A vacancy with 15 nuclei, in a field

An electron spin 1/2 has H = 400 Sᶻ + Σ A S·I (model values, MHz) with 3 × ¹⁴N (I = 1, A = 50), 3 × ¹¹B (I = 3/2, A = 24), 6 × ¹⁴N (I = 1, A = 15) and 3 × ¹¹B (I = 3/2, A = 5). Bound the lowest energy E at M = Sᶻ + Σ Iᶻ = −15/2, −1/2 and 25/2.

Bounds are rounded outwards (lower ones down, upper ones up), and the pieces' minima and the coefficients in Hψ/ψ are rounded down. Gains and percentages come from the printed bounds.

A star of bonds has no sign problem, so by Perron–Frobenius each group's total spin K is maximal in the lowest state, K = (3, 9/2, 6, 9/2). Give each a piece A S·K + βSᶻ − μm, with m = Sᶻ + Kᶻ. These sum to H − μM if Σβ = 400 + 3μ, and then E ≥ μM + the sum of their minima. Their lower Breit–Rabi levels are −A/4 − μm − ½√(A²(K+½)² + 2Aβm + β²), or AK/2 ± β/2 − μm in the stretched states m = ±(K+½). With μ = 0, β = (214, 103, 61, 22) gives E ≥ −192.723 − 111.813 − 80.059 − 23.550 = −408.145 at every M.

Barta's bound is E ≥ min Hψ/ψ for any ψ > 0, with the off-diagonal elements made negative. View a group as 2K qubits with n up, and take ψ = Π zⁿ. To the diagonal energy, flip-flops add −Σ|A|z(2K − n)/2 with the electron up, and −Σ|A|n/(2z) with it down.

M = −15/2. The basis state Sᶻ = −1/2, Kᶻ = (3, 1/2, −6, −9/2) gives E ≤ −(400 + 50×3 + 24×1/2 − 15×6 − 5×9/2)/2 = −224.75. With μ = −9.5 the minima are:
  A = 50, β = 81, at m = 3/2: −12.5 + 14.25 − ½√(175² + 12150 + 81²) ≥ −109.309
  A = 24, β = 135.5, at m = −1: −6 − 9.5 − ½√(120² − 6504 + 135.5²) ≥ −96.519
  A = 15, β = 134, at m = −9/2: −3.75 − 42.75 − ½√(97.5² − 18090 + 134²) ≥ −94.906
  A = 5, β = 21, at m = −4: −1.25 − 38 − ½√(25² − 840 + 21²) ≥ −46.767
So E ≥ −109.309 − 96.519 − 94.906 − 46.767 + 71.25 = −276.251. With z = (1.7, 1.1, 0.49, 1), Hψ/ψ is at least:
  electron up, Σn = 10: −425.65 + 67.5n₁ + 25.2n₂ + 11.175n₃ + 5n₄, least at (0, 0, 1, 9): −369.475
  electron down, Σn = 11: −14.75 − 39.706n₁ − 22.91n₂ − 22.807n₃ − 5n₄, least at (6, 5, 0, 0): −367.536
So E ≥ −369.475 by Barta. Diagonalizing 585 states certifies [−259.149, −259.148], with ⟨Kᶻ⟩ ≈ (1.69, −0.28, −4.11, −4.42).

M = −1/2. The basis state Sᶻ = −1/2, Kᶻ = (3, 9/2, −3, −9/2) gives E ≤ −(400 + 50×3 + 24×9/2 − 15×3 − 5×9/2)/2 = −295.25. With μ = −7 the minima are:
  A = 50, β = 63, at m = 5/2: −12.5 + 17.5 − ½√(175² + 15750 + 63²) ≥ −107.188
  A = 24, β = 120, at m = 2: −6 + 14 − ½√(120² + 11520 + 120²) ≥ −92.400
  A = 15, β = 168, at m = −3/2: −3.75 − 10.5 − ½√(97.5² − 7560 + 168²) ≥ −101.098
  A = 5, β = 28, at m = −5 (stretched): 11.25 − 14 − 35 ≥ −37.750
So E ≥ −107.188 − 92.400 − 101.098 − 37.750 + 3.5 = −334.936. With z = (1.9, 1.9, 1.7, 1), Hψ/ψ is at least:
  electron up, Σn = 17: −650.95 + 72.5n₁ + 34.8n₂ + 20.25n₃ + 5n₄, least at (0, 0, 8, 9): −443.95
  electron down, Σn = 18: −14.75 − 38.158n₁ − 18.316n₂ − 11.912n₃ − 5n₄, least at (6, 9, 3, 0): −444.278
So E ≥ −444.278 by Barta. Diagonalizing 1169 states certifies [−316.48, −316.47], with ⟨Kᶻ⟩ ≈ (2.46, 2.66, −0.80, −4.39).

M = 25/2. The basis state Sᶻ = −1/2, Kᶻ = (3, 9/2, 6, −1/2) gives E ≤ −(400 + 50×3 + 24×9/2 + 15×6 − 5×1/2)/2 = −372.75. With μ = −2.4 the minima are:
  A = 50, β = 188.8, at m = 5/2: −12.5 + 6 − ½√(175² + 47200 + 188.8²) ≥ −174.927
  A = 24, β = 89, at m = 4: −6 + 9.6 − ½√(120² + 17088 + 89²) ≥ −95.659
  A = 15, β = 51, at m = 11/2: −3.75 + 13.2 − ½√(97.5² + 8415 + 51²) ≥ −62.178
  A = 5, β = 64, at m = 0: −1.25 − ½√(25² + 64²) ≥ −35.605
So E ≥ −174.927 − 95.659 − 62.178 − 35.605 − 30 = −398.369. With z = (4.4, 10, 17, 53), Hψ/ψ is at least:
  electron up, Σn = 30: −4447.75 + 135n₁ + 132n₂ + 135n₃ + 135n₄, least at (6, 9, 12, 3): −424.75
  electron down, Σn = 31: −14.75 − 30.682n₁ − 13.2n₂ − 7.942n₃ − 2.548n₄, least at (6, 9, 12, 4): −423.138
So E ≥ −424.75 by Barta. Diagonalizing 140 states certifies [−381.034, −381.033], with ⟨Kᶻ⟩ ≈ (2.98, 4.48, 5.96, −0.43).

Each bound's distance from the upper end of E's enclosure, relative to that end's gain below the basis state. The last two bounds optimize a log ψ that is quadratic in the n's:
M | gain | pieces | Barta | quadratic, lower | quadratic, upper
−15/2 | 34.398 | 50% | 321% | −263.68 (13%) | −259.071 (0.22%)
−1/2 | 21.22 | 87% | 602% | −322.99 (31%) | −316.35 (0.57%)
25/2 | 8.283 | 209% | 528% | −384.80 (45%) | −381.019 (0.17%)